Casimir bounds for spins 2 on a 12-site fragment of the face-centred cubic lattice

All 12 sites have spin s = 2. H = Σ J Sᵢ·Sⱼ over 29 bonds:
J = 1 on 1–2, 1–3, 1–4, 1–5, 2–3, 2–4, 2–6, 2–7, 2–8, 2–10, 3–5, 3–7, 3–9, 3–10, 4–5, 4–8, 4–10, 4–11, 5–10, 6–7, 6–8, 6–12, 7–9, 7–10, 7–12, 8–10, 8–11, 8–12, 10–12
Bound E₀, the lowest of its 2.4×10⁸ energies, by splitting H into solvable pieces.

Bounds are rounded outwards (lower ones down, upper ones up). Gaps, the slack and its shares come from the printed numbers.

If H is a sum of pieces, E₀ is at least the sum of their lowest eigenvalues. S(A) sums the spins on the sites A, so S(A)² = Σ s(s+1) + 2Σ Sᵢ·Sⱼ. Two such spins of sizes a and b, coupled to c (written a ⊗ b → c), have S(A)·S(B) = [c(c+1) − a(a+1) − b(b+1)]/2. Images are under the 8 symmetries generated by (3 4)(7 8)(9 11), (1 6)(3 7)(4 8)(5 12) and (1 5)(2 10)(6 12).

Minimizing each bond, E₀ ≥ −29×2×(2 + 1) = −174. That would need S₂·S(1,3,4,6,7,8,10) = −7×6 = −42, below its minimum −30.

A star is a site with some of its neighbours. A linear program shares the couplings among stars:
  0.5 S₂·S(1,3,4,6,7,8,10) ≥ −0.5×2×(14 + 1) = −15; likewise S₁₀·S(2,3,4,5,7,8,12)
  0.5 S₃·S(1,2,5,7,9,10) ≥ −0.5×2×(12 + 1) = −13; likewise S₄·S(1,2,5,8,10,11), S₇·S(2,3,6,9,10,12) and S₈·S(2,4,6,10,11,12)
  0.5 S₁·S(2,3,4,5) ≥ −0.5×2×(8 + 1) = −9; likewise S₅·S(1,3,4,10), S₆·S(2,7,8,12) and S₁₂·S(6,7,8,10)
  0.5 S₉·S(3,7) ≥ −0.5×2×(4 + 1) = −5; likewise S₁₁·S(4,8)
Pairs in several pieces get their full J: 2×0.5 = 1 on 1–2, 1–3, 1–5, 2–3, 2–10, 3–7, 3–9 (and pairs equivalent by symmetry). So E₀ ≥ −2×15 − 4×13 − 4×9 − 2×5 = −128. No weights do better: ⟨Sᵢ·Sⱼ⟩ = −4 on 1–2, 1–3, 2–3; −6 on 1–5, 2–10; −5 on 3–7, 3–9 (and images) obeys all such inequalities at this energy. But it makes S(2,3,7,10)² = 24 + 2×(−4×4 − 6 − 5) = −30, below its minimum 0.

Adding triangles and tetrahedra:
  0.25 S(2,3,7,10)² ≥ 0; likewise S(2,4,8,10)²
  0.25 S(1,2,3)² ≥ 0 [8 images]
  0.25 S(1,3,5)² ≥ 0; likewise S(1,4,5)², S(6,7,12)² and S(6,8,12)²
  0.25 S(3,7,9)² ≥ 0; likewise S(4,8,11)²
  0.5 S₉·S(3,7) ≥ −0.5×2×(4 + 1) = −5; likewise S₁₁·S(4,8)
Pairs in several pieces get their full J: 2×0.5 = 1 on 1–2, 1–3, 1–5, 2–3, 2–10, 3–7, 3–9 (and pairs equivalent by symmetry). Subtract the squares' s(s+1) terms, 12.5×6 = 75. So E₀ ≥ −2×5 − 75 = −85. Bicliques such as S(1,10)·S(2,3,4,5) gain nothing.

S(A)², S(B)² and S(A)·S(B) commute, so mixed pieces are solvable too, bonded or not:
  0.35 S₃·S(1,2,5,7,9,10) + 0.06 S(1,2,5,7,9,10)² is least at 2 ⊗ 5 → 3: 0.35×(−12) + 0.06×30 = −2.4 [4 images]
  −0.12 S₁·S(2,6,7,8,10) + 0.07 S(2,6,7,8,10)² is least at 2 ⊗ 1 → 3: −0.12×2 + 0.07×2 = −0.1 [4 images]
  −0.12 S₉·S(1,2,3,5,10) + 0.06 S(1,2,3,5,10)² is least at 2 ⊗ 2 → 4: −0.12×4 + 0.06×6 = −0.12 [4 images]
  0.26 S₁·S(2,3,4,5) + 0.065 S(2,3,4,5)² is least at 2 ⊗ 4 → 2: 0.26×(−10) + 0.065×20 = −1.3 [4 images]
  −0.26 S₂·S(5,10,12) + 0.12 S(5,10,12)² is least at 2 ⊗ 2 → 4: −0.26×4 + 0.12×6 = −0.32 [2 images]
  0.65 S₉·S(3,7) + 0.15 S(3,7)² is least at 2 ⊗ 4 → 2: 0.65×(−10) + 0.15×20 = −3.5 [2 images]
  −0.37 S₁·S₁₀ ≥ −0.37×2×2 = −1.48; likewise S₂·S₅, S₂·S₁₂ and S₆·S₁₀
  −0.54 S₃·S₄ ≥ −0.54×2×2 = −2.16; likewise S₇·S₈
Pairs in several pieces get their full J: 0.26 + 0.24 + 0.14 + 4×0.12 − 0.12 = 1 on 1–2; 0.35 + 0.26 + 0.14 + 0.13 + 0.12 = 1 on 1–3; 2×0.26 + 4×0.12 = 1 on 1–5; 0.24 − 2×0.12 = 0 on 1–6; 0.12 − 0.12 = 0 on 1–7, 1–9; 0.14 + 0.13 + 4×0.12 − 0.12 − 0.26 − 0.37 = 0 on 1–10; 0.35 + 2×0.14 + 0.13 + 2×0.12 = 1 on 2–3; 2×0.12 − 2×0.12 = 0 on 2–9; 4×0.14 + 8×0.12 − 2×0.26 = 1 on 2–10; 2×0.14 + 2×0.13 − 0.54 = 0 on 3–4; 2×0.35 + 0.3 = 1 on 3–7; 0.65 + 0.35 + 0.12 − 0.12 = 1 on 3–9 (and pairs equivalent by symmetry). Subtract the squares' s(s+1) terms, 6.4×6 = 38.4. So E₀ ≥ −4×2.4 − 4×0.1 − 4×0.12 − 4×1.3 − 2×0.32 − 2×3.5 − 4×1.48 − 2×2.16 − 38.4 = −71.96.

Any state's mean energy bounds E₀ from above. A collinear state with 3, 4, 7, 8 down frustrates 1–2, 1–5, 2–6, 2–10, 3–7, 4–8, 5–10, 6–12, 10–12 and gives −20×4 + 9×4 = −44. In a coupled state Sᵢ acts as gᵢS(A) (projection theorem), with g = 1 at first. Joining A to B adds the energy K times the product S(A)·S(B), where K = Σ J gᵢgⱼ over the bonds between them:
  Align S(1,6,10) to 6: g = 1/3.
  Align S(2,5,12) to 6: g = 1/3.
  Align S(3,7) to 4: g = 1/2, inner bonds 1×4 = 4.
  Align S(4,8) to 4: g = 1/2, inner bonds 1×4 = 4.
  S(1,6,10) with S(2,5,12), 6 ⊗ 6 → 6: product (42 − 42 − 42)/2 = −21, K = 7×1×(1/3)×(1/3) = 7/9, energy −49/3; g scales by 1/2 and 1/2.
  S(1,2,5,6,10,12) with S₁₁, 6 ⊗ 2 → 8: product (72 − 42 − 6)/2 = 12, K = 0, energy 0; g scales by (42 + 12)/72 = 3/4 and 1/4.
  S(1,2,5,6,10,11,12) with S(4,8), 8 ⊗ 4 → 4: product (20 − 72 − 20)/2 = −36, K = 8×1×(1/8)×(1/2) + 2×1×(1/4)×(1/2) = 0.75, energy −27; g scales by (72 − 36)/20 = 9/5 and −4/5.
  S(1,2,4,5,6,8,10,11,12) with S₉, 4 ⊗ 2 → 6: product (42 − 20 − 6)/2 = 8, K = 0, energy 0; g scales by (20 + 8)/42 = 2/3 and 1/3.
  S(1,2,4,5,6,8…12) with S(3,7), 6 ⊗ 4 → 2: product (6 − 42 − 20)/2 = −28, K = 8×1×(3/20)×(1/2) + 2×1×(1/3)×(1/2) = 14/15, energy −392/15.
So E₀ ≤ 2×4 − 49/3 − 27 − 392/15 = −922/15, with S = 2.

method | certified E₀ | relative gap to −64.768
29 bonds | ≥ −174.000 | 169%
+ 514 stars | ≥ −128.000 | 97.6%
+ 24 triangles and tetrahedra | ≥ −85.000 | 31%
+ 95 bicliques | ≥ −85.000 | 31%
26 pieces as above | ≥ −71.960 | 11%
best mixed pieces found on pairs, ≤ 6 connected sites, stars or bicliques (0.3 s) | ≥ −70.845 | 9.4%
SDP, ⟨O†O⟩ ≥ 0 for O linear in the spins (17 moments, <0.1 s) | ≥ −82.304 | 27%
SDP, O quadratic (378 moments, 0.4 s) | ≥ −65.783 | 1.6%
collinear | ≤ −44.000 | 32%
coupled | ≤ −61.466 | 5.1%
matrix-product state (80 multiplets kept, S = 2, 4 s) | ≤ −64.768 | 0

Uncertified ⟨Sᵢ·Sⱼ⟩, averaged over images, in the matrix-product state (coupled state in brackets): −1.99 (−2.33) on 1–2, −2.07 (−2.18) on 1–3, −3.16 (−2.33) on 1–5, −2.71 (−2.18) on 2–3, −0.76 (−2.33) on 2–10, 3.19 (4.00) on 3–7, −4.46 (−4.58) on 3–9. The last split's slack, −64.768 + 71.96 = 7.192, divides among its pieces by how far their means in that state (from unrounded correlations) exceed their minima:
piece | mean | minimum | share with images
−0.12 S₁·S(2,6,7,8,10) + 0.07 S(2,6,7,8,10)² | 0.34 | −0.1 | 24%
−0.26 S₂·S(5,10,12) + 0.12 S(5,10,12)² | 0.29 | −0.32 | 17%
−0.12 S₉·S(1,2,3,5,10) + 0.06 S(1,2,3,5,10)² | 0.15 | −0.12 | 15%
0.65 S₉·S(3,7) + 0.15 S(3,7)² | −3.04 | −3.5 | 13%
0.35 S₃·S(1,2,5,7,9,10) + 0.06 S(1,2,5,7,9,10)² | −2.21 | −2.4 | 11%
0.26 S₁·S(2,3,4,5) + 0.065 S(2,3,4,5)² | −1.14 | −1.3 | 9%
−0.37 S₁·S₁₀ | −1.33 | −1.48 | 8%
−0.54 S₃·S₄ | −2.06 | −2.16 | 3%